A moment hierarchy for spins 3/2 on a polyhedron of 4 triangles, 6 quadrilaterals and 1 hexagon

All 12 sites have spin s = 3/2. H = Σ J Sᵢ·Sⱼ over 21 bonds:
J = 1 on the path 1–2–…–12, 1–3, 1–12, 2–8, 4–6, 4–8, 4–12, 5–11, 7–9, 8–12, 10–12
It has 1.7×10⁷ states and 6 site symmetries. Enclose its ground-state energy E₀.

Bounds are rounded outwards (lower ones down, upper ones up). Gaps and percentages come from the printed bounds.

Luttinger–Tisza. As a matrix, J + diag(μ) ⪰ 0 for μ = 2 on {1,2,3,5,6,7,9,10,11} and 3 on {4,8,12}. Then H + ½Σ μSᵢ² is a sum of squares, and E₀ ≥ −½Σ μ s(s+1) = −½(9×2×3.75 + 3×3×3.75) ≥ −50.625. With s² instead, unentangled states have ⟨H⟩ ≥ −30.375.

Or split H into solvable pieces and their symmetry images, and add up the minima. S(A) sums the spins on the sites A:
  0.5 S(1,2,3)² ≥ 0.5×(1/2)×(3/2) = 0.375
  0.5 S(4,5,6)² ≥ 0.5×(1/2)×(3/2) = 0.375; likewise S(7,8,9)² and S(10,11,12)²
  0.5 S(4,8,12)² ≥ 0.5×(1/2)×(3/2) = 0.375
  S₁·S₁₂ ≥ −(3/2)×(3/2 + 1) = −3.75; likewise S₂·S₈ and S₃·S₄
  S₅·S₁₁ ≥ −(3/2)×(3/2 + 1) = −3.75; likewise S₆·S₇ and S₉·S₁₀
Subtract the squares' s(s+1) terms, 7.5×3.75 = 28.125. So E₀ ≥ 0.375 + 3×0.375 + 0.375 − 3×3.75 − 3×3.75 − 28.125 = −48.75. Luttinger–Tisza's optimum would make 0.5 S(1,2,3)² ≈ 0.00, below its minimum.

From above, couple spins of sizes a and b to c (a ⊗ b → c), step by step. In a coupled state Sᵢ acts as gᵢS(A) (projection theorem), with g = 1 at first. Joining A to B adds the energy K times the product S(A)·S(B), where K = Σ J gᵢgⱼ over the bonds between them:
  Align S(1,4) to 3: g = 1/2.
  Align S(5,12) to 3: g = 1/2.
  Align S(6,8) to 3: g = 1/2.
  S(5,12) with S₁₁, 3 ⊗ 3/2 → 3/2: product (3.75 − 12 − 3.75)/2 = −6, K = 2×1×(1/2) = 1, energy −6; g scales by (12 − 6)/3.75 = 8/5 and −3/5.
  S(1,4) with S(5,11,12), 3 ⊗ 3/2 → 3/2: product (3.75 − 12 − 3.75)/2 = −6, K = 3×1×(1/2)×(4/5) = 1.2, energy −7.2; g scales by (12 − 6)/3.75 = 8/5 and −3/5.
  S(1,4,5,11,12) with S₂, 3/2 ⊗ 3/2 → 3: product (12 − 3.75 − 3.75)/2 = 2.25, K = 1×(4/5) = 0.8, energy 1.8; g scales by 1/2 and 1/2.
  S(6,8) with S₇, 3 ⊗ 3/2 → 3/2: product (3.75 − 12 − 3.75)/2 = −6, K = 2×1×(1/2) = 1, energy −6; g scales by (12 − 6)/3.75 = 8/5 and −3/5.
  S₉ with S₁₀, 3/2 ⊗ 3/2 → 0: product (0 − 3.75 − 3.75)/2 = −3.75, K = 1, energy −3.75.
  S₃ with S(6,7,8), 3/2 ⊗ 3/2 → 3: product (12 − 3.75 − 3.75)/2 = 2.25, K = 0, energy 0; g scales by 1/2 and 1/2.
  S(1,2,4,5,11,12) with S(3,6,7,8), 3 ⊗ 3 → 0: product (0 − 12 − 12)/2 = −12, K = 3×1×(2/5)×(1/2) + 1×(1/2)×(1/2) + 2×1×(2/5)×(2/5) + 2×1×(−6/25)×(2/5) = 0.978, energy −11.736.
So E₀ ≤ −2×6 − 7.2 + 1.8 − 3.75 − 11.736 = −32.886, with S = 0.

Matrix-product states of spin 0 keeping 10, 30, 100 and 300 multiplets (3 s) certify E₀ ≤ −36.743, −37.969, −38.252 and −38.253. From below, minimize ⟨H⟩ over moments that obey ⟨O†O⟩ ≥ 0 for O in a growing span of operators, and two commutator conditions that any ground state meets. Quadratics are Sᵢ·Sⱼ, Sᵢ×Sⱼ and the symmetric traceless tensors SᵢᵃSⱼᵇ (also with i = j). Gaps are relative to the best trial energy, −38.253:
  the identity and the 12 spins, which is Luttinger–Tisza with the best μ (14 moments, <0.1 s): E₀ ≥ −50.625, gap 32%
  + quadratics on the 21 bonds (163 moments, <0.1 s): E₀ ≥ −40.231, gap 5.2%
  + quadratics on 51 pairs within distance 2 (380 moments, 0.3 s): E₀ ≥ −39.878, gap 4.2%
  + quadratics on all 66 pairs (408 moments, 0.6 s): E₀ ≥ −39.838, gap 4.1%
  + ⟨[H, Sᵢ·Sⱼ×Sₖ]⟩ = 0 (408 moments, 0.3 s): E₀ ≥ −39.812, gap 4.1%
  + ⟨[O†, [H, O]]⟩ ≥ 0 (408 moments, 1 s): E₀ ≥ −39.492, gap 3.2%
  + Sᵢ(Sⱼ·Sₖ) and Sᵢ·Sⱼ×Sₖ on connected sites (2343 moments, 6 s): E₀ ≥ −38.749, gap 1.3%
So −3.2291 ≤ E₀/12 ≤ −3.1877. Entanglement gains at least −30.375 + 38.253 = 7.878, and the enclosure's width, 0.496, is 6.3% of that.

The quadratics gain 10.787 in reaching −39.838. That bound falls to −40.603 (7% of the gain lost) without Sᵢ·Sⱼ, falls to −46.964 (66% of the gain lost) without Sᵢ×Sⱼ and falls to −39.857 (under 1% of the gain lost) without the tensors.

Uncertified mean ⟨Sᵢ·Sⱼ⟩ in the last relaxation (trial state in brackets), for 33 of the 66 pairs:
  distance 1: −1.51 (−1.49) on 3 pairs like 1–2, −2.86 (−2.88) on 3 pairs like 1–12, −1.29 (−1.19) on 6 pairs like 4–5, −1.33 (−1.33) on 3 pairs like 4–8, −1.60 (−1.62) on 3 pairs like 5–6, −3.05 (−3.06) on 3 pairs like 5–11
  distance 2: 1.12 (1.11) on 6 pairs like 1–4
  distance 3: −0.99 (−0.96) on 6 pairs like 1–5
The pieces' gap of 27% arises as the trial state's unrounded correlations give 0.5 S(1,2,3)² ≈ 1.16 against 0.375, 0.5 S(4,5,6)² ≈ 1.6 against 0.375, 0.5 S(4,8,12)² ≈ 1.6 against 0.375, S₁·S₁₂ ≈ −2.88 against −3.75 and S₅·S₁₁ ≈ −3.06 against −3.75.

With ⟨H⟩ at most the trial energy, quadratics and commutators certify that in any ground state ⟨Sᵢ·Sⱼ⟩, averaged over the 6 pairs like 4–5, is in [−1.99, −0.59], out of [−3.75, 2.25]. Likewise S(S+1) ≤ 5.9, so the total spin is at most 1.